Which of P, Q, G, T1 and T2 are needed: 8 electrons in 6 orbitals of Cu(CH₃)₃ with its Cu–C10 bond stretched to 3.85 Å

Cu(CH₃)₃, trigonal planar at the metal, with its Cu–C10 bond stretched from 1.91 to 3.85 Å. Its heavy atoms lie in the xz plane. Bond lengths in Å: Cu–C2, Cu–C6 1.91. We keep 8 electrons in 6 delocalized ROHF/def2-SVP orbitals of the triplet, named by their main parts, and freeze the other 48. Filled in the mean field: 1 = d(Cu), 2 = d(Cu) − σ(Cu–C2) − σ(Cu–C6), 3 = σ(Cu–C2) − σ(Cu–C6). Half filled: 4 = dxz(Cu), 5 = sp(C10). Empty: 6 = σ*(C2–Cu–C6).

H = Σ h_pq E_pq + ½ Σ (pq|rs)(E_pq E_rs − δ_qr E_ps), where E_pq = a_p†a_q + b_p†b_q, and a and b annihilate up and down electrons. Our bounds are for this finite model, defined by these rounded integrals, with h_pq = h_qp, (pq|rs) = (qp|rs) = (rs|pq) and all others zero. Repulsion integrals under 2 were replaced by their mean field. All energies are in millihartree.
h11 = −4298, h22 = −2787, h33 = −2790, h44 = −4150, h55 = −1419, h66 = −2109, h12 = −299, h15 = −7, h16 = 221, h25 = −22, h26 = −23, h34 = 632, h56 = 72
(11|11) = 983, (11|22) = 416, (11|33) = 414, (11|44) = 887, (11|55) = 150, (11|66) = 354, (22|22) = 364, (22|33) = 380, (22|44) = 403, (22|55) = 129, (22|66) = 305, (33|33) = 411, (33|44) = 415, (33|55) = 124, (33|66) = 314, (44|44) = 948, (44|55) = 152, (44|66) = 349, (55|55) = 571, (55|66) = 157, (66|66) = 290
(12|12) = 43, (13|13) = 23, (14|14) = 42, (16|16) = 18, (23|23) = 135, (24|24) = 15, (26|26) = 45, (34|34) = 62, (36|36) = 53, (46|46) = 10, (56|56) = 5
(11|12) = 142, (11|15) = 2, (11|16) = −89, (11|25) = 5, (11|26) = 16, (11|34) = −173, (11|56) = −12, (22|12) = 5, (22|16) = −3, (22|25) = 7, (22|26) = −31, (22|34) = −22, (22|56) = −10, (33|12) = −7, (33|25) = 8, (33|26) = −52, (33|34) = −19, (33|56) = −10, (44|12) = 115, (44|15) = 2, (44|16) = −78, (44|25) = 4, (44|26) = 16, (44|34) = −191, (44|56) = −13, (55|12) = 6, (55|16) = −6, (55|25) = −9, (55|26) = 16, (55|34) = −7, (55|56) = 37, (66|12) = 8, (66|16) = −5, (66|25) = 3, (66|26) = −14, (66|34) = −16, (66|56) = −10
(12|16) = −20, (12|26) = 20, (12|34) = −39, (13|14) = −10, (13|23) = −48, (13|24) = −14, (13|35) = −2, (13|36) = 25, (13|46) = 7, (14|23) = −10, (14|24) = 4, (14|36) = 5, (14|46) = −5, (16|26) = −12, (16|34) = 25, (23|24) = 35, (23|35) = 6, (23|36) = −72, (23|46) = −17, (24|36) = −19, (24|46) = −2, (25|26) = −3, (26|34) = −19, (35|36) = −3, (36|46) = 15

We want the energy E of the lowest triplet to within 0.4. In which order should the standard conditions be added, and which make others redundant? The variational 2-RDM (two-electron reduced density matrix) lower bound, or bootstrap, is a semidefinite program. Its unknowns are the one- and two-body moments (expectation values), and it minimizes ⟨H⟩ under conditions that the true state meets. The moments that it finds, the minimizer, need not be those of any state. They can be taken real, and averaged over spin rotations and the changes of orbitals' signs that leave H unchanged. For an open shell, averaging over rotations makes the program smaller but the bound weaker. They obey the sum rules ⟨N⟩ = 8, ⟨E_pq N⟩ = 8⟨E_pq⟩ and ⟨S²⟩ = 2. The usual conditions are ⟨O†O⟩ ≥ 0 for every O that removes two electrons (the P condition), adds two (Q) or moves one (G), and each splits into a singlet and a triplet block by the spin of O. We start with G alone. We leave aside doublet T2, which is by far the largest block. At each step we try several further conditions, and keep the cheapest that meets the target, or else the cheapest that gains at least half as much as the best.

For orbital 1, say, α1 = a1†a1, β1 = b1†b1, α1′ = 1 − α1, n1 = E11, m1 = 2 − n1, q1 = n1 − 1, S1 is its spin, and z1, s1 and d1 project on zero, single and double occupation. A configuration lists the number of electrons in each orbital. The upper bound comes from a truncated configuration-interaction (CI) trial state, here CI in the configurations 222110, 121211, 220112, 202112, 221210, 211211, 212111, 221012, 122111, 112112, 022112 and 111212, at −14882.727. Its main configurations, with their weights rounded down, are 222110 98.6%, 121211 0.51%, 220112 0.35%, 202112 0.14%, 211211 0.07%, 221210 0.07%. We build several such states with the help of full CI, which is affordable here, and pick one with a small error. Full CI also guides the search, by showing how much is left to gain. Numbers are computed in floating point unless they are called proved. Proved bounds are rounded outwards. Unproved energies and gains can be off by 1 in their last digit, as we round them so that they add up. Working uses the printed numbers, an expectation value given without working uses the unrounded moments, and a 0 may be a small number rounded.

Step 1. G alone gives −14932.245, which leaves a gap of 49.518. We show a few of the moments, rounded, in units of 10⁻³. We mostly pick ones that differ a lot from the trial state's, or that a test below depends on.
moment | meaning | trial state | minimizer
m1 | holes in d(Cu) | 6 | 274
q4 | excess electrons in dxz(Cu) | 6 | 379
z1 | d(Cu) empty | 0 | −83
E43 | an electron from orbital 3 to dxz(Cu) | −29 | −151
E62² | a pair from orbital 2 to σ*(C2–Cu–C6) | −75 | −183
E65² | a pair from sp(C10) to σ*(C2–Cu–C6) | 0 | −141
E21m1 | an electron from d(Cu) to orbital 2, times holes in d(Cu) | 0 | 54
Against the trial state, the minimizer changes the terms of H that move no electrons by +79.24. Among the others, it saves most on moving an electron from orbital 3 to dxz(Cu) (−53.27), then an electron from d(Cu) to orbital 2 (−21.12).

To find the numbered tests, we scan thousands of simple inequalities at the minimizer, and pick a few that it breaks, favouring short ones with a large estimated gain.

(1) This tests the amplitude for moving a pair from sp(C10) to σ*(C2–Cu–C6) with the P operators u = a6b6, v = a5b5 and w = a2b2.
⟨u†u⟩ = ⟨α6β6⟩ = ⟨d6⟩ = 20
⟨v†v⟩ = ⟨α5β5⟩ = ⟨½ + ½ q5 − ½ s5⟩ = 500 + ½(91) − ½(991) = 50
⟨w†w⟩ = ⟨α2β2⟩ = ⟨1 − m2 + z2⟩ = 1000 − 78 + 7 = 929
⟨u†v⟩ = ⟨a6†b6†b5a5⟩ = ⟨½ E65²⟩ = ½(−141) = −70.5
⟨u†w⟩ = ⟨a6†b6†b2a2⟩ = ⟨½ E62²⟩ = ½(−183) = −91.5
⟨v†w⟩ = ⟨a5†b5†b2a2⟩ = ⟨½ E52²⟩ = ½(4) = 2
For O = 7u + 5v + w, ⟨O†O⟩ = 49(20) + 25(50) + 929 + 70(−70.5) + 14(−91.5) + 10(2) = −3037, which is impossible. The trial state gives 756.

(2) This tests the amplitude for moving an electron from d(Cu) to orbital 2 with the Q operators u = a1†b1† and v = a1†b2†.
⟨u†u⟩ = ⟨α1′β1′⟩ = ⟨z1⟩ = −83, which is already impossible
⟨v†v⟩ = ⟨α1′β2′⟩ = ⟨¼ m1m2 − ⅓ S1·S2⟩ = ¼(8) − ⅓(1) ≈ 1.7
⟨u†v⟩ = ⟨−b2†b1α1′⟩ = ⟨−½ E21m1⟩ = −½(54) = −27
For O = 2u + v, ⟨O†O⟩ = 4(−83) + 1.7 + 4(−27) ≈ −438, which is impossible. The trial state gives 0.2.

Erdahl's T1 condition is ⟨O†O + OO†⟩ ≥ 0 for any sum O of products of three annihilators. The three-body terms cancel. T2 is like T1, but for products of a creator followed by two annihilators. Doublet or quartet limits O to that spin.
A condition's cost is its number of Lagrange multipliers: one for an equation or inequality, and r(r + 1)/2 for each spin block with r rows, which makes 2034 for P, Q and G. Its least eigenvalue is that of its matrix at the current minimizer, in the moments' units, with a row for each distinct product of operators. Its gain is the rise in the bound when we add it and solve again.
condition | cost | least eigenvalue | gain
singlet P | 231 | −51 | 1.740
triplet P | 120 | 7.8 | 0.000
singlet Q | 231 | −299 | 46.118
triplet Q | 120 | −35 | 2.124
doublet T1 | 2485 | −284 | 39.257
quartet T1 | 210 | −30 | 1.872
quartet T2 | 4095 | −75 | 3.929
We keep singlet Q, and the gap falls to 3.400.

Step 2. The unit is now 10⁻⁴.
moment | meaning | trial state | minimizer
d6 | σ*(C2–Cu–C6) doubly occupied | 58 | 96
q4 | excess electrons in dxz(Cu) | 61 | 224
s4 | dxz(Cu) singly occupied | 9929 | 9745
E43 | an electron from orbital 3 to dxz(Cu) | −291 | −487
E52² | a pair from orbital 2 to sp(C10) | 0 | 24

(3) This tests the spins and occupations of d(Cu), sp(C10) and σ*(C2–Cu–C6) with the T2 operators u = b6†b5a6 and v = b1†a1b5, writing (u,v) for ⟨u†v + vu†⟩.
(u,u) = ⟨β5α6β6′ + β5′α6′β6⟩ = ⟨½ n6 − d6 − ⅔ S5·S6⟩ = ½(258) − 96 − ⅔(46) ≈ 2.3
(v,v) = ⟨α1β1′β5 + α1′β1β5′⟩ = ⟨½ m1 − z1 − ⅔ S1·S5⟩ = ½(164) − 8 − ⅔(39) = 48
(u,v) = ⟨a1†b6†b1a6⟩ = ⟨−⅔ S1·S6⟩ = −⅔(−58) ≈ 39
For O = 3u − 2v, (O,O) = 9(2.3) + 4(48) − 12(39) ≈ −255, which is impossible. The trial state gives 88.

(4) An orbital that is empty or doubly occupied acts as a spin ½ (Anderson's pseudospin), which adding a pair flips. W = ¼[(n2 − 1)(n5 − 1) − (E25² + E52²)] is a product of the pseudospins of orbital 2 and sp(C10). It is ¼ or −¾ if neither is singly occupied, and otherwise 0. So W ≥ −¾(1 − s5).
⟨¾(1 − s5) + W⟩ = ⟨¾ + ¼ q5 − ¾ s5 − ¼ m2q5 − ½ E52²⟩ = 7500 + ¼(−5) − ¾(9997) − ¼(20) − ½(24) = −16, which is impossible. The trial state gives 0.

condition | cost | least eigenvalue | gain
singlet P | 231 | −215 | 0.248
triplet P | 120 | 30 | 0.000
triplet Q | 120 | −27 | 1.201
doublet T1 | 2485 | −233 | 1.346
quartet T1 | 210 | −1.6 | 0.002
quartet T2 | 4095 | −41 | 1.201
The last addition has cut the gain of quartet T1 from 1.872 to 0.002. We keep triplet Q, and the gap falls to 2.199.

Step 3.
moment | meaning | trial state | minimizer
q4 | excess electrons in dxz(Cu) | 61 | 148
s4 | dxz(Cu) singly occupied | 9929 | 9841
E64² | a pair from dxz(Cu) to σ*(C2–Cu–C6) | 12 | −311
E65² | a pair from sp(C10) to σ*(C2–Cu–C6) | 0 | −358
E61E43 | electrons from d(Cu) to σ*(C2–Cu–C6) and from orbital 3 to dxz(Cu) | −1004 | −1279

(5) This tests the amplitude for moving a pair from sp(C10) to σ*(C2–Cu–C6) with the T2 operators u = b6†a5b5, v = b6†a4b4 and w = β6a6.
(u,u) = ⟨α5β5β6′ + α5′β5′β6⟩ = ⟨½ + ½ q5 − ½ s5 − ½ q5n6⟩ = 5000 + ½(1) − ½(9992) − ½(26) = −8.5, which is already impossible
(v,v) = ⟨α4β4β6′ + α4′β4′β6⟩ = ⟨½ + ½ q4 − ½ s4 − ½ q4n6⟩ = 5000 + ½(148) − ½(9841) − ½(142) = 82.5
(w,w) = ⟨α6β6 + α6′β6⟩ = ⟨½ n6⟩ = ½(222) = 111
(u,v) = ⟨a5†b5†b4a4⟩ = ⟨½ E54²⟩ = ½(6) = 3
(u,w) = ⟨−a6†b6†b5a5⟩ = ⟨−½ E65²⟩ = −½(−358) = 179
(v,w) = ⟨−a6†b6†b4a4⟩ = ⟨−½ E64²⟩ = −½(−311) = 155.5
For O = 2u + v − w, (O,O) = 4(−8.5) + 82.5 + 111 + 4(3) − 4(179) − 2(155.5) = −855.5, which is impossible. The trial state gives 146.

condition | cost | least eigenvalue | gain
singlet P | 231 | −220 | 0.303
triplet P | 120 | 26 | 0.000
doublet T1 | 2485 | −246 | 0.962
quartet T1 | 210 | −1.9 | 0.003
quartet T2 | 4095 | −36 | 1.055
We keep doublet T1, and the gap falls to 1.237.

Step 4.
moment | meaning | trial state | minimizer
d6 | σ*(C2–Cu–C6) doubly occupied | 58 | 87
m1 | holes in d(Cu) | 59 | 137
q4 | excess electrons in dxz(Cu) | 61 | 131
S1·S6 | spin correlation of d(Cu) and σ*(C2–Cu–C6) | −40 | −45
E61E43 | electrons from d(Cu) to σ*(C2–Cu–C6) and from orbital 3 to dxz(Cu) | −1004 | −1215
Against the trial state, the minimizer changes the terms of H that move no electrons by +2.56. Among the others, it saves most on moving two electrons from d(Cu) and orbital 3 to dxz(Cu) and σ*(C2–Cu–C6) (−0.97), then an electron from orbital 3 to dxz(Cu) (−0.50), then a pair from orbital 2 to σ*(C2–Cu–C6) (−0.47).

(6) X = β1′ + α6 − β6 takes integer values, so X(X − 1) ≥ 0.
⟨½X(X − 1)⟩ = ⟨β6 + β1′α6 − β1′β6 − α6β6⟩ = 106 + 25 − 55 − 87 = −11, which is impossible. The trial state gives 7.6.

(7) This tests the amplitude for moving an electron from orbital 2 to σ*(C2–Cu–C6) with the T2 operators u = b6†a1a6 and v = b2†a1a6.
(u,u) = ⟨α1α6β6′ + α1′α6′β6⟩ = ⟨½ n6 − d6 + ⅔ S1·S6⟩ = ½(213) − 87 + ⅔(−45) = −10.5, which is already impossible
(v,v) = ⟨α1β2′α6 + α1′β2α6′⟩ = ⟨½ m1 − ¼ m1m2 − ¼ m1n6 + ¼ m2n6 + ⅓ S1·S2 + ⅓ S1·S6 + ⅓ S2·S6⟩ = ½(137) − ¼(23) − ¼(160) + ¼(104) + ⅓(0) + ⅓(−45) + ⅓(−3) ≈ 33
(u,v) = ⟨b6†b2α1′ − b6†b2α6⟩ = ⟨−½ E62n6 + ⅓ E62m1 − ⅙ E61E12⟩ = −½(−13) + ⅓(11) − ⅙(−5) = 11
For O = 3u − v, (O,O) = 9(−10.5) + 33 − 6(11) = −127.5, which is impossible. The trial state gives 46.

condition | cost | least eigenvalue | gain
singlet P | 231 | 2.9 | 0.000
triplet P | 120 | 33 | 0.000
quartet T1 | 210 | 2.0 | 0.000
quartet T2 | 4095 | −18 | 0.588
We keep quartet T2, and the gap falls to 0.649.

In one more step we solve with 3 conditions, but find none that narrows the gap, so we stop.

The bound falls short of the target.

T2′ extends T2 by letting each of its two squares add its own single annihilators, on any of the same orbitals, to O.
We are left with singlet G, triplet G, singlet Q, triplet Q, doublet T1 and quartet T2, which cost 8263 and leave 0.649. For comparison, P, Q and G leave 1.896, and all nine blocks leave 0.649. Adding all of T2′ to those, at a cost of 30201, would leave 0.116.

For the member of the multiplet with Sz = S, which S₊ annihilates, instead of the average over rotations, P, Q and G alone would cost 5772 and leave an energy gap of 0.289.

For the conditions that we kept, the Lagrange multipliers write H as a constant plus terms with nonnegative expectation values (a sum-of-squares certificate, too long to print). Rounding them and the trial state, checking in exact arithmetic and rounding the result outwards proves −14883.376 ≤ E ≤ −14882.726.
Evaluating the certificate in the trial state shows where the remaining gap is, rounded so as to add up: 0.208 in singlet G, 0.008 in triplet G, 0.106 in singlet Q, 0.046 in triplet Q, 0.102 in doublet T1 and 0.179 in quartet T2. Full CI gives −14882.835, so 0.108 of the gap is the trial state's own error.